Three-index inequalities that P, Q and G leave violated

Example 1: methoxyamine with its C–O bond stretched to 2.45 Å, in the valence orbitals of 6-31G

Methoxyamine (CH₅NO, SMILES CON), with its C–O bond stretched from 1.41 to 2.45 Å. Its nuclei are fixed at these points, in Å:
C 0.574 −1.748 0
O −0.758 0.309 0
N 0.098 1.457 0
H4 −0.152 −2.558 0
H5 1.204 −1.809 −0.892
H6 1.204 −1.809 0.892
H7 −0.158 1.998 −0.824
H8 −0.158 1.998 0.824
We keep 20 electrons in 17 localized RHF/6-31G valence orbitals, freeze 6 core electrons and leave out everything beyond the span of the intrinsic atomic orbitals (built on a minimal ANO-RCC basis). Filled in Hartree–Fock: 1 = σ(C–O), 2 = σ(C–H4), 3 = σ(C–H5), 4 = σ(C–H6), 5 = s(O), 6 = p(O), 7 = σ(O–N), 8 = sp(N), 9 = σ(N–H7), 10 = σ(N–H8). Empty: 11 = σ*(C–O), 12 = σ*(C–H4), 13 = σ*(C–H5), 14 = σ*(C–H6), 15 = σ*(O–N), 16 = σ*(N–H7), 17 = σ*(N–H8).

H is the Hamiltonian in these orbitals, defined by its integrals rounded to doubles, and E₀ is its lowest singlet energy, in this finite basis and not the continuum. Energies are in millihartree, measured from the Hartree–Fock energy, rounded to −169.76488 hartree. Hartree–Fock means the solution that our iterations reach, which need not be the lowest. Bounds are proved, rounding errors included, and other numbers are only computed. The bounds are rounded outwards, and the windows between them come from the printed numbers. A solve can stop short of its optimum, usually by under 0.1 millihartree, so two solves of the same program can differ slightly.

A lower bound L comes from a semidefinite program that writes H − L as a sum of squares, plus terms that vanish at this electron number and spin. The P, Q and G conditions supply the squares O†O in which O is a sum of terms a_p a_q (P), of terms a†_p a†_q (Q), or of terms a†_p a_q and a constant (G). The T2′ condition supplies (C + u)†(C + u) + (C + v)(C + v)†, whose three-body parts cancel. Here C is a sum of cubic terms a†_p a_q a_r, and u and v are sums of single annihilators. The T1 condition supplies C†C + CC† with C a sum of terms a_p a_q a_r. For a singlet, T1 and T2′ each split by the spin of C, into a doublet and a quartet part. The quartet part of T2′ has no u or v, so it is plain T2. The dual program minimizes the energy over one- and two-electron density matrices that give the vanishing terms a zero mean and no allowed square a negative one. No real state need have these relaxed density matrices. A square's mean is a quadratic form in its coefficients, so each condition says that this form's matrix has no negative eigenvalue. To write it, we normal-order the terms with respect to Hartree–Fock, and count distinct products of spin-orbital operators as orthonormal.

An upper bound comes from a trial state, for which we try two or more choices of orbitals and starting point, suggested by a rough solve with the whole T2′ doublet, and keep the most promising. Apart from the bound, we compute the state's second-order perturbation correction, from a random sample of its terms if there are too many to sum.

A selected-CI trial state of about 2 million determinants in natural orbitals gives E₀ ≤ −251.5, and second-order perturbation theory would lower its energy by 0.02. P, Q and G give E₀ ≥ −304.0, so the window between the bounds is 52.5 wide.

We show by hand that no state has the relaxed density matrices of P, Q and G. Any C that is cubic in creators and annihilators has {C†, C} = C†C + CC† ≥ 0, and this anticommutator is at most a two-electron operator. To find short C that violate it, we take the terms that weigh most in the lowest eigenvectors of the T1 and T2 matrices, up to 900 for each spin and symmetry, and run a beam search over sums of up to four of them. Here are a few, picked for both violation and variety, with their coefficients rounded to integers. Spin orbitals are written as an orbital's number and a spin, n is a†a, and means are in thousandths. Everything is real, so ⟨{B†, A}⟩ = ⟨{A†, B}⟩.

Inequality 1 is of type T1, on 4 = σ(C–H6), 11 = σ*(C–O) and 14 = σ*(C–H6).
Let C = a14↑ a11↑ a4↑.
{C†, C} = 1 − n4↑ − n11↑ − n14↑ + n4↑ n11↑ + n4↑ n14↑ + n11↑ n14↑
operator | trial state | relaxed
n4↑ | 987.5 | 983.0
n11↑ | 205.2 | 215.6
n14↑ | 14.1 | 18.3
n4↑ n11↑ | 201.9 | 204.5
n4↑ n14↑ | 3.2 | 2.2
n11↑ n14↑ | 2.5 | 5.8
At the relaxed density matrices:
⟨{C†, C}⟩ = 1000 − 983.0 − 215.6 − 18.3 + 204.5 + 2.2 + 5.8 = −4.4
That is negative, where the trial state gives 0.8. Imposing T1 on this triple of orbitals, with every choice of spins, raises the lower bound by 0.15.

Inequality 2 is of type T2, on 9 = σ(N–H7), 10 = σ(N–H8), 11 = σ*(C–O) and 17 = σ*(N–H8).
Let A = a†11↓ a17↑ a10↑ and B = a†11↓ a17↑ a9↑.
{A†, A} = n11↓ + n10↑ n17↑ − n10↑ n11↓ − n11↓ n17↑
{B†, B} = n11↓ + n9↑ n17↑ − n9↑ n11↓ − n11↓ n17↑
{A†, B} = n17↑ a†10↑ a9↑ − n11↓ a†10↑ a9↑
operator | trial state | relaxed
n11↓ | 205.2 | 215.6
n10↑ n17↑ | 1.9 | 1.6
n10↑ n11↓ | 201.4 | 208.9
n11↓ n17↑ | 2.8 | 11.7
n17↑ a†10↑ a9↑ | 1.2 | 1.6
n11↓ a†10↑ a9↑ | −0.8 | −3.3
n9↑ n17↑ | 11.6 | 11.4
n9↑ n11↓ | 201.4 | 208.9
At the relaxed density matrices:
⟨{A†, A}⟩ = 215.6 + 1.6 − 208.9 − 11.7 = −3.4
⟨{B†, B}⟩ = 215.6 + 11.4 − 208.9 − 11.7 = 6.4
⟨{A†, B}⟩ = 1.6 + 3.3 = 4.9
Take C = 2A − B. Then ⟨{C†, C}⟩ = −4·3.4 + 6.4 − 4·4.9 = −26.8.
That is negative, where the trial state gives 16.2. Imposing T2′ on these triples of orbitals, with every choice of spins and any u and v, raises the lower bound by 0.12.

Inequality 3 is of type T1, on 3 = σ(C–H5), 11 = σ*(C–O) and 13 = σ*(C–H5).
Let A = a13↑ a3↑ a11↓ and B = a11↑ a3↑ a13↓.
{A†, A} = 1 − n3↑ − n13↑ − n11↓ + n3↑ n13↑ + n3↑ n11↓ + n11↓ n13↑
{B†, B} = 1 − n3↑ − n11↑ − n13↓ + n3↑ n11↑ + n3↑ n13↓ + n11↑ n13↓
{A†, B} = a†13↑ a†11↓ a13↓ a11↑
operator | trial state | relaxed
n3↑ | 987.5 | 983.0
n13↑ | 14.1 | 18.3
n11↓ | 205.2 | 215.6
n3↑ n13↑ | 3.2 | 2.2
n3↑ n11↓ | 201.8 | 204.5
n11↓ n13↑ | 5.2 | 9.5
a†13↑ a†11↓ a13↓ a11↑ | 2.7 | 3.7
n11↑ | 205.2 | 215.6
n13↓ | 14.1 | 18.3
n3↑ n11↑ | 201.9 | 204.5
n3↑ n13↓ | 4.4 | 3.2
n11↑ n13↓ | 5.2 | 9.5
At the relaxed density matrices:
⟨{A†, A}⟩ = 1000 − 983.0 − 18.3 − 215.6 + 2.2 + 204.5 + 9.5 = −0.7
⟨{B†, B}⟩ = 1000 − 983.0 − 215.6 − 18.3 + 204.5 + 3.2 + 9.5 = 0.3
⟨{A†, B}⟩ = 3.7
Take C = A − B. Then ⟨{C†, C}⟩ = −0.7 + 0.3 − 2·3.7 = −7.8.
That is negative, where the trial state gives 2.7. Imposing T1 on these triples of orbitals, with every choice of spins, raises the lower bound by 0.15.

Inequality 4 is of type T2, on 9 = σ(N–H7), 10 = σ(N–H8), 11 = σ*(C–O) and 17 = σ*(N–H8).
Let A = a†11↑ a17↑ a10↑, B = a†11↓ a10↓ a17↑ and D = a†11↑ a17↑ a9↑.
{A†, A} = n11↑ − n10↑ n11↑ + n10↑ n17↑ − n11↑ n17↑
{B†, B} = n11↓ + n10↓ n17↑ − n11↓ n17↑ − n10↓ n11↓
{D†, D} = n11↑ − n9↑ n11↑ + n9↑ n17↑ − n11↑ n17↑
{A†, B} = −a†10↑ a†11↓ a10↓ a11↑
{A†, D} = −n11↑ a†10↑ a9↑ + n17↑ a†10↑ a9↑
{B†, D} = −a†11↑ a†10↓ a11↓ a9↑
operator | trial state | relaxed
n11↑ | 205.2 | 215.6
n10↑ n11↑ | 201.0 | 207.0
n10↑ n17↑ | 1.9 | 1.6
n11↑ n17↑ | 2.6 | 11.0
a†10↑ a†11↓ a10↓ a11↑ | 0.4 | 1.9
n11↑ a†10↑ a9↑ | −1.2 | −2.7
n17↑ a†10↑ a9↑ | 1.2 | 1.6
n11↓ | 205.2 | 215.6
n10↓ n17↑ | 3.3 | 2.7
n11↓ n17↑ | 2.8 | 11.7
n10↓ n11↓ | 201.0 | 207.0
a†11↑ a†10↓ a11↓ a9↑ | 0.4 | −0.7
n9↑ n11↑ | 201.0 | 207.0
n9↑ n17↑ | 11.6 | 11.4
At the relaxed density matrices:
⟨{A†, A}⟩ = 215.6 − 207.0 + 1.6 − 11.0 = −0.8
⟨{B†, B}⟩ = 215.6 + 2.7 − 11.7 − 207.0 = −0.4
⟨{D†, D}⟩ = 215.6 − 207.0 + 11.4 − 11.0 = 9.0
⟨{A†, B}⟩ = −1.9
⟨{A†, D}⟩ = 2.7 + 1.6 = 4.3
⟨{B†, D}⟩ = 0.7
Take C = 2A + B − D. Then ⟨{C†, C}⟩ = −4·0.8 − 0.4 + 9.0 − 4·1.9 − 4·4.3 − 2·0.7 = −20.8.
That is negative, where the trial state gives 21.5. Imposing T2′ on these triples of orbitals, with every choice of spins and any u and v, raises the lower bound by 0.12.

Inequality 5 is of type T2, on 1 = σ(C–O), 9 = σ(N–H7), 10 = σ(N–H8), 11 = σ*(C–O) and 16 = σ*(N–H7).
Let A = a†11↓ a16↑ a9↑, B = a†11↓ a16↑ a10↑ and D = a†11↓ a16↑ a1↑.
{A†, A} = n11↓ + n9↑ n16↑ − n9↑ n11↓ − n11↓ n16↑
{B†, B} = n11↓ + n10↑ n16↑ − n10↑ n11↓ − n11↓ n16↑
{D†, D} = n11↓ + n1↑ n16↑ − n1↑ n11↓ − n11↓ n16↑
{A†, B} = n16↑ a†9↑ a10↑ − n11↓ a†9↑ a10↑
{A†, D} = n16↑ a†9↑ a1↑ − n11↓ a†9↑ a1↑
{B†, D} = n16↑ a†10↑ a1↑ − n11↓ a†10↑ a1↑
operator | trial state | relaxed
n11↓ | 205.21 | 215.61
n9↑ n16↑ | 1.89 | 1.59
n9↑ n11↓ | 201.41 | 208.95
n11↓ n16↑ | 2.79 | 11.66
n16↑ a†9↑ a10↑ | 1.19 | 1.64
n11↓ a†9↑ a10↑ | −0.76 | −3.35
n16↑ a†9↑ a1↑ | 0.06 | −0.37
n11↓ a†9↑ a1↑ | −12.60 | −14.22
n10↑ n16↑ | 11.59 | 11.39
n10↑ n11↓ | 201.41 | 208.94
n16↑ a†10↑ a1↑ | −0.18 | −0.75
n11↓ a†10↑ a1↑ | −12.60 | −14.22
n1↑ n16↑ | 10.23 | 10.64
n1↑ n11↓ | 64.55 | 74.91
At the relaxed density matrices:
⟨{A†, A}⟩ = 215.61 + 1.59 − 208.95 − 11.66 = −3.41
⟨{B†, B}⟩ = 215.61 + 11.39 − 208.94 − 11.66 = 6.40
⟨{D†, D}⟩ = 215.61 + 10.64 − 74.91 − 11.66 = 139.68
⟨{A†, B}⟩ = 1.64 + 3.35 = 4.99
⟨{A†, D}⟩ = −0.37 + 14.22 = 13.85
⟨{B†, D}⟩ = −0.75 + 14.22 = 13.47
Take C = 8A − 3B − D. Then ⟨{C†, C}⟩ = −64·3.41 + 9·6.40 + 139.68 − 48·4.99 − 16·13.85 + 6·13.47 = −401.26.
That is negative, where the trial state gives 225.46. Imposing T2′ on these triples of orbitals, with every choice of spins and any u and v, raises the lower bound by 0.16.

Inequality 6 is of type T1, on 2 = σ(C–H4), 3 = σ(C–H5), 4 = σ(C–H6), 11 = σ*(C–O), 12 = σ*(C–H4), 13 = σ*(C–H5) and 14 = σ*(C–H6).
Let A = a13↑ a11↑ a3↑, B = a14↑ a13↑ a2↑ and D = a13↑ a12↑ a4↑.
{A†, A} = 1 − n3↑ − n11↑ − n13↑ + n3↑ n11↑ + n3↑ n13↑ + n11↑ n13↑
{B†, B} = 1 − n2↑ − n13↑ − n14↑ + n2↑ n13↑ + n2↑ n14↑ + n13↑ n14↑
{D†, D} = 1 − n4↑ − n12↑ − n13↑ + n4↑ n12↑ + n4↑ n13↑ + n12↑ n13↑
{A†, B} = −a†3↑ a†11↑ a14↑ a2↑
{A†, D} = a†3↑ a†11↑ a12↑ a4↑
{B†, D} = −a†2↑ a†14↑ a12↑ a4↑
operator | trial state | relaxed
n3↑ | 987.5 | 983.0
n11↑ | 205.2 | 215.6
n13↑ | 14.1 | 18.3
n3↑ n11↑ | 201.9 | 204.5
n3↑ n13↑ | 3.2 | 2.2
n11↑ n13↑ | 2.5 | 5.8
a†3↑ a†11↑ a14↑ a2↑ | 0.3 | 1.9
a†3↑ a†11↑ a12↑ a4↑ | 0.2 | 1.9
n2↑ | 987.8 | 983.2
n14↑ | 14.1 | 18.3
n2↑ n13↑ | 13.5 | 11.5
n2↑ n14↑ | 13.5 | 11.5
n13↑ n14↑ | 0.3 | 6.6
a†2↑ a†14↑ a12↑ a4↑ | −4.8 | −5.7
n4↑ | 987.5 | 983.0
n12↑ | 13.6 | 17.7
n4↑ n12↑ | 12.9 | 11.0
n4↑ n13↑ | 13.5 | 11.5
n12↑ n13↑ | 0.3 | 6.6
At the relaxed density matrices:
⟨{A†, A}⟩ = 1000 − 983.0 − 215.6 − 18.3 + 204.5 + 2.2 + 5.8 = −4.4
⟨{B†, B}⟩ = 1000 − 983.2 − 18.3 − 18.3 + 11.5 + 11.5 + 6.6 = 9.8
⟨{D†, D}⟩ = 1000 − 983.0 − 17.7 − 18.3 + 11.0 + 11.5 + 6.6 = 10.1
⟨{A†, B}⟩ = −1.9
⟨{A†, D}⟩ = 1.9
⟨{B†, D}⟩ = 5.7
Take C = 3A + B − D. Then ⟨{C†, C}⟩ = −9·4.4 + 9.8 + 10.1 − 6·1.9 − 6·1.9 − 2·5.7 = −53.9.
That is negative, where the trial state gives 17.4. Imposing T1 on these triples of orbitals, with every choice of spins, raises the lower bound by 0.25.

Now we try longer operators. For each condition below we find the lowest eigenvector of its whole matrix at the relaxed density matrices of P, Q and G. We rank its cubic terms by their squared coefficient times their diagonal element's height above that eigenvalue. We take the highest, with every choice of spins on the same orbitals, and impose the condition on those alone, with any u and v for T2′. The eigenvalues are those of that smaller matrix, in thousandths. A negative eigenvalue is a violation, and any above −0.05 is shown as 0.

T1 doublet:
cubic terms | lowest eigenvalue | fifth | E₀ ≥ | gain
13 | −2.7 | 0 | −303.8 | 0.2
43 | −9.8 | −3.9 | −301.3 | 2.7
140 | −12.0 | −7.6 | −297.3 | 6.7
424 | −12.7 | −10.8 | −289.9 | 14.1
1632 (all) | −13.1 | −12.6 | −277.1 | 26.9

T1 quartet:
cubic terms | lowest eigenvalue | fifth | E₀ ≥ | gain
10 | −4.6 | 0 | −303.6 | 0.4
30 | −5.7 | −1.6 | −303.1 | 0.9
100 | −6.6 | −3.1 | −302.1 | 1.9
300 | −6.9 | −4.3 | −300.5 | 3.5
680 (all) | −7.0 | −5.9 | −297.5 | 6.5

T2 quartet:
cubic terms | lowest eigenvalue | fifth | E₀ ≥ | gain
10 | −0.7 | 0 | −304.0 | 0.0
30 | −4.6 | 0 | −303.9 | 0.1
100 | −9.3 | −3.7 | −301.1 | 2.9
300 | −12.0 | −5.2 | −296.5 | 7.5
1000 | −13.2 | −9.1 | −283.9 | 20.1
2312 (all) | −13.3 | −11.1 | −275.7 | 28.3

T2′ doublet:
cubic terms | lowest eigenvalue | fifth | E₀ ≥ | gain
16 | 0 | 0 | −304.0 | 0.0
53 | −11.6 | 0 | −303.5 | 0.5
172 | −22.0 | −3.1 | −301.7 | 2.3
468 | −29.7 | −10.3 | −287.8 | 16.2
1435 | −34.5 | −19.1 | −266.9 | 37.1
4913 (all) | −36.5 | −28.4 | −253.6 | 50.4

Example 2: formaldonitrone with its N–O bond stretched to 2.35 Å, in 6-31G

The definitions and methods carry over from above, with every symbol now referring to this example.

Formaldonitrone (CH₃NO, SMILES C=[NH+][O-]), with its N–O bond stretched from 1.24 to 2.35 Å. Its nuclei are fixed at these points, in Å:
C 0.016 −1.438 0
N −0.514 −0.265 0
O 0.572 1.819 0
H4 1.087 −1.532 0
H5 −0.612 −2.308 0
H6 −1.552 −0.23 0
We keep 18 electrons in 30 localized RHF/6-31G orbitals, and freeze 6 core electrons. Filled in Hartree–Fock: 1 = σ(C–N), 2 = πz(C–N), 3 = σ(C–H4), 4 = σ(C–H5), 5 = sp(N), 6 = σ(N–H6), 7 = s(O), 8 = p(O), 9 = pz(O). Empty: 10 = σ*(C–N), 11 = πz*(C–N), 12 = σ*(C–H4), 13 = σ*(C–H5), 14 = σ*(N–H6), 15 = p′(O). Outer (empty, and beyond the valence shells): 16–19 = s, px, py, pz on C; 20–23 = s, px, py, pz on N; 24–27 = s, px, py, pz on O; 28 = s on H4; 29 = s on H5; 30 = s on H6.

Energies are in millihartree, measured from the Hartree–Fock energy, rounded to −168.65602 hartree.

A selected-CI trial state of about 1 million determinants in localized orbitals gives E₀ ≤ −329.8, and second-order perturbation theory would lower its energy by 3.5. P, Q and G give E₀ ≥ −450.1, so the window between the bounds is 120.3 wide.

Inequality 1 is of type T2, on 2 = πz(C–N), 8 = p(O) and 11 = πz*(C–N).
Let C = a†8↓ a11↑ a2↑.
{C†, C} = n8↓ + n2↑ n11↑ − n2↑ n8↓ − n8↓ n11↑
operator | trial state | relaxed
n8↓ | 955.9 | 864.6
n2↑ n11↑ | 5.7 | 69.0
n2↑ n8↓ | 906.7 | 817.9
n8↓ n11↑ | 46.2 | 125.5
At the relaxed density matrices:
⟨{C†, C}⟩ = 864.6 + 69.0 − 817.9 − 125.5 = −9.8
That is negative, where the trial state gives 8.7. Imposing T2′ on this triple of orbitals, with every choice of spins and any u and v, raises the lower bound by 0.02.

Inequality 2 is of type T1, on 2 = πz(C–N), 5 = sp(N) and 11 = πz*(C–N).
Let A = a11↑ a2↑ a11↓ and B = a5↑ a2↑ a5↓.
{A†, A} = 1 − n2↑ − n11↑ − n11↓ + n2↑ n11↑ + n2↑ n11↓ + n11↑ n11↓
{B†, B} = 1 − n2↑ − n5↑ − n5↓ + n2↑ n5↑ + n2↑ n5↓ + n5↑ n5↓
{A†, B} = a†11↑ a†11↓ a5↓ a5↑
operator | trial state | relaxed
n2↑ | 948.71 | 928.54
n11↑ | 48.25 | 131.00
n11↓ | 48.25 | 131.00
n2↑ n11↑ | 5.70 | 69.03
n2↑ n11↓ | 12.25 | 68.50
n11↑ n11↓ | 34.88 | 43.57
a†11↑ a†11↓ a5↓ a5↑ | −24.98 | −37.07
n5↑ | 970.12 | 869.10
n5↓ | 970.12 | 869.10
n2↑ n5↑ | 921.28 | 831.52
n2↑ n5↓ | 923.72 | 826.81
n5↑ n5↓ | 950.04 | 770.21
At the relaxed density matrices:
⟨{A†, A}⟩ = 1000 − 928.54 − 131.00 − 131.00 + 69.03 + 68.50 + 43.57 = −9.44
⟨{B†, B}⟩ = 1000 − 928.54 − 869.10 − 869.10 + 831.52 + 826.81 + 770.21 = 761.80
⟨{A†, B}⟩ = −37.07
Take C = 15A + B. Then ⟨{C†, C}⟩ = −225·9.44 + 761.80 − 30·37.07 = −2474.30.
That is negative, where the trial state gives 1871.19. Imposing T1 on these triples of orbitals, with every choice of spins, raises the lower bound by 0.26.

Inequality 3 is of type T2, on 2 = πz(C–N), 5 = sp(N) and 11 = πz*(C–N).
Let A = a†5↑ a11↑ a2↑ and B = a†5↓ a11↓ a2↑.
{A†, A} = n5↑ − n2↑ n5↑ + n2↑ n11↑ − n5↑ n11↑
{B†, B} = n5↓ − n2↑ n5↓ + n2↑ n11↓ − n5↓ n11↓
{A†, B} = a†11↑ a†5↓ a11↓ a5↑
operator | trial state | relaxed
n5↑ | 970.1 | 869.1
n2↑ n5↑ | 921.3 | 831.5
n2↑ n11↑ | 5.7 | 69.0
n5↑ n11↑ | 44.2 | 91.9
a†11↑ a†5↓ a11↓ a5↑ | −0.5 | −25.5
n5↓ | 970.1 | 869.1
n2↑ n5↓ | 923.7 | 826.8
n2↑ n11↓ | 12.2 | 68.5
n5↓ n11↓ | 44.2 | 91.9
At the relaxed density matrices:
⟨{A†, A}⟩ = 869.1 − 831.5 + 69.0 − 91.9 = 14.7
⟨{B†, B}⟩ = 869.1 − 826.8 + 68.5 − 91.9 = 18.9
⟨{A†, B}⟩ = −25.5
Take C = A + B. Then ⟨{C†, C}⟩ = 14.7 + 18.9 − 2·25.5 = −17.4.
That is negative, where the trial state gives 23.7. Imposing T2′ on these triples of orbitals, with every choice of spins and any u and v, raises the lower bound by 0.18.

Inequality 4 is of type T1, on 2 = πz(C–N), 8 = p(O), 25 = outer px(O) and 26 = outer py(O).
Let A = a25↑ a8↑ a2↑ and B = a26↑ a8↑ a2↑.
{A†, A} = 1 − n2↑ − n8↑ − n25↑ + n2↑ n8↑ + n2↑ n25↑ + n8↑ n25↑
{B†, B} = 1 − n2↑ − n8↑ − n26↑ + n2↑ n8↑ + n2↑ n26↑ + n8↑ n26↑
{A†, B} = −a†25↑ a26↑ + n2↑ a†25↑ a26↑ + n8↑ a†25↑ a26↑
operator | trial state | relaxed
n2↑ | 948.7 | 928.5
n8↑ | 955.9 | 864.6
n25↑ | 6.5 | 9.0
n2↑ n8↑ | 906.7 | 794.2
n2↑ n25↑ | 6.2 | 3.4
n8↑ n25↑ | 0.6 | 0.9
a†25↑ a26↑ | −2.6 | −2.3
n2↑ a†25↑ a26↑ | −2.5 | −0.8
n8↑ a†25↑ a26↑ | 0.2 | 1.1
n26↑ | 2.7 | 5.8
n2↑ n26↑ | 2.5 | 2.3
n8↑ n26↑ | 0.9 | 2.4
At the relaxed density matrices:
⟨{A†, A}⟩ = 1000 − 928.5 − 864.6 − 9.0 + 794.2 + 3.4 + 0.9 = −3.6
⟨{B†, B}⟩ = 1000 − 928.5 − 864.6 − 5.8 + 794.2 + 2.3 + 2.4 = 0.0
⟨{A†, B}⟩ = 2.3 − 0.8 + 1.1 = 2.6
Take C = A − B. Then ⟨{C†, C}⟩ = −3.6 + 0.0 − 2·2.6 = −8.8.
That is negative, where the trial state gives 4.6. Imposing T1 on these triples of orbitals, with every choice of spins, raises the lower bound by less than 0.01.

Inequality 5 is of type T2, on 2 = πz(C–N), 5 = sp(N), 9 = pz(O), 11 = πz*(C–N) and 15 = p′(O).
Let A = a†9↓ a11↑ a2↑, B = a†5↓ a5↑ a2↑ and D = a†15↓ a5↑ a2↑.
{A†, A} = n9↓ + n2↑ n11↑ − n2↑ n9↓ − n9↓ n11↑
{B†, B} = n5↓ + n2↑ n5↑ − n2↑ n5↓ − n5↑ n5↓
{D†, D} = n15↓ + n2↑ n5↑ − n2↑ n15↓ − n5↑ n15↓
{A†, B} = −a†11↑ a†5↓ a9↓ a5↑
{A†, D} = −a†11↑ a†15↓ a9↓ a5↑
{B†, D} = a†15↓ a5↓ − n2↑ a†15↓ a5↓ − n5↑ a†15↓ a5↓
operator | trial state | relaxed
n9↓ | 953.79 | 826.53
n2↑ n11↑ | 5.70 | 69.03
n2↑ n9↓ | 904.80 | 790.20
n9↓ n11↑ | 46.09 | 110.44
a†11↑ a†5↓ a9↓ a5↑ | 0.01 | 5.80
a†11↑ a†15↓ a9↓ a5↑ | 1.15 | 49.93
n5↓ | 970.12 | 869.10
n2↑ n5↑ | 921.28 | 831.52
n2↑ n5↓ | 923.72 | 826.81
n5↑ n5↓ | 950.04 | 770.21
a†15↓ a5↓ | −76.50 | −135.60
n2↑ a†15↓ a5↓ | −73.16 | −134.87
n5↑ a†15↓ a5↓ | −82.01 | −170.28
n15↓ | 96.40 | 340.45
n2↑ n15↓ | 90.31 | 306.47
n5↑ n15↓ | 89.73 | 290.41
At the relaxed density matrices:
⟨{A†, A}⟩ = 826.53 + 69.03 − 790.20 − 110.44 = −5.08
⟨{B†, B}⟩ = 869.10 + 831.52 − 826.81 − 770.21 = 103.60
⟨{D†, D}⟩ = 340.45 + 831.52 − 306.47 − 290.41 = 575.09
⟨{A†, B}⟩ = −5.80
⟨{A†, D}⟩ = −49.93
⟨{B†, D}⟩ = −135.60 + 134.87 + 170.28 = 169.55
Take C = 6A − B + D. Then ⟨{C†, C}⟩ = −36·5.08 + 103.60 + 575.09 + 12·5.80 − 12·49.93 − 2·169.55 = −372.85.
That is negative, where the trial state gives 993.86. Imposing T2′ on these triples of orbitals, with every choice of spins and any u and v, raises the lower bound by 0.03.

Inequality 6 is of type T1, on 2 = πz(C–N), 3 = σ(C–H4), 4 = σ(C–H5), 5 = sp(N), 9 = pz(O), 11 = πz*(C–N), 12 = σ*(C–H4), 13 = σ*(C–H5) and 15 = p′(O).
Let A = a15↑ a12↑ a3↑, B = a15↑ a13↑ a4↑, D = a15↑ a11↑ a2↑ and F = a9↑ a5↑ a2↑.
{A†, A} = 1 − n3↑ − n12↑ − n15↑ + n3↑ n12↑ + n3↑ n15↑ + n12↑ n15↑
{B†, B} = 1 − n4↑ − n13↑ − n15↑ + n4↑ n13↑ + n4↑ n15↑ + n13↑ n15↑
{D†, D} = 1 − n2↑ − n11↑ − n15↑ + n2↑ n11↑ + n2↑ n15↑ + n11↑ n15↑
{F†, F} = 1 − n2↑ − n5↑ − n9↑ + n2↑ n5↑ + n2↑ n9↑ + n5↑ n9↑
{A†, B} = a†3↑ a†12↑ a13↑ a4↑
{A†, D} = a†3↑ a†12↑ a11↑ a2↑
{A†, F} = 0
{B†, D} = a†4↑ a†13↑ a11↑ a2↑
{B†, F} = 0
{D†, F} = a†11↑ a†15↑ a9↑ a5↑
operator | trial state | relaxed
n3↑ | 986.30 | 973.66
n12↑ | 10.53 | 18.70
n15↑ | 96.40 | 340.45
n3↑ n12↑ | 1.69 | 1.75
n3↑ n15↑ | 94.95 | 319.22
n12↑ n15↑ | 1.05 | 7.34
a†3↑ a†12↑ a13↑ a4↑ | −0.17 | −0.32
a†3↑ a†12↑ a11↑ a2↑ | −0.44 | −1.79
n4↑ | 986.06 | 969.45
n13↑ | 10.82 | 19.13
n4↑ n13↑ | 2.02 | 2.10
n4↑ n15↑ | 94.57 | 314.50
n13↑ n15↑ | 1.04 | 8.49
a†4↑ a†13↑ a11↑ a2↑ | −0.45 | −1.86
n2↑ | 948.71 | 928.54
n11↑ | 48.25 | 131.00
n2↑ n11↑ | 5.70 | 69.03
n2↑ n15↑ | 90.75 | 291.54
n11↑ n15↑ | 4.93 | 44.20
a†11↑ a†15↑ a9↑ a5↑ | −17.00 | −66.20
n5↑ | 970.12 | 869.10
n9↑ | 953.79 | 826.53
n2↑ n5↑ | 921.28 | 831.52
n2↑ n9↑ | 904.70 | 777.18
n5↑ n9↑ | 925.40 | 717.95
At the relaxed density matrices:
⟨{A†, A}⟩ = 1000 − 973.66 − 18.70 − 340.45 + 1.75 + 319.22 + 7.34 = −4.50
⟨{B†, B}⟩ = 1000 − 969.45 − 19.13 − 340.45 + 2.10 + 314.50 + 8.49 = −3.94
⟨{D†, D}⟩ = 1000 − 928.54 − 131.00 − 340.45 + 69.03 + 291.54 + 44.20 = 4.78
⟨{F†, F}⟩ = 1000 − 928.54 − 869.10 − 826.53 + 831.52 + 777.18 + 717.95 = 702.48
⟨{A†, B}⟩ = −0.32
⟨{A†, D}⟩ = −1.79
⟨{B†, D}⟩ = −1.86
⟨{D†, F}⟩ = −66.20
Take C = 10A + 8B + 7D + F. Then ⟨{C†, C}⟩ = −100·4.50 − 64·3.94 + 49·4.78 + 702.48 − 160·0.32 − 140·1.79 − 112·1.86 − 14·66.20 = −1202.38.
That is negative, where the trial state gives 1618.94. Imposing T1 on these triples of orbitals, with every choice of spins, raises the lower bound by 0.16.

Now we try longer operators.

T1 quartet:
cubic terms | lowest eigenvalue | fifth | E₀ ≥ | gain
10 | −7.6 | 0 | −449.9 | 0.2
30 | −11.0 | −1.9 | −449.3 | 0.8
100 | −12.4 | −4.7 | −448.9 | 1.2
300 | −13.0 | −6.0 | −448.2 | 1.9
1000 | −13.2 | −7.1 | −447.1 | 3.0
4060 (all) | −13.2 | −8.4 | −444.7 | 5.4

T2 quartet:
cubic terms | lowest eigenvalue | fifth | E₀ ≥ | gain
10 | −13.2 | 0 | −449.9 | 0.2
30 | −22.1 | 0 | −449.6 | 0.5
100 | −26.5 | −0.5 | −449.0 | 1.1
300 | −28.6 | −5.6 | −448.2 | 1.9
1000 | −29.7 | −9.7 | −445.6 | 4.5
3000 | −30.0 | −12.6 | −435.5 | 14.6
13050 (all) | −30.1 | −15.1 | −418.7 | 31.4

T2′ doublet:
cubic terms | lowest eigenvalue | fifth | E₀ ≥ | gain
13 | 0 | 0 | −450.1 | 0.0
36 | −26.5 | 0 | −449.1 | 1.0
140 | −46.3 | −5.5 | −447.7 | 2.4
437 | −60.8 | −12.1 | −441.7 | 8.4
1473 | −70.7 | −28.6 | −418.1 | 32.0
4174 | −74.7 | −33.3 | −381.5 | 68.6
27000 (all) | −75.7 | −41.3 | −342.6 | 107.5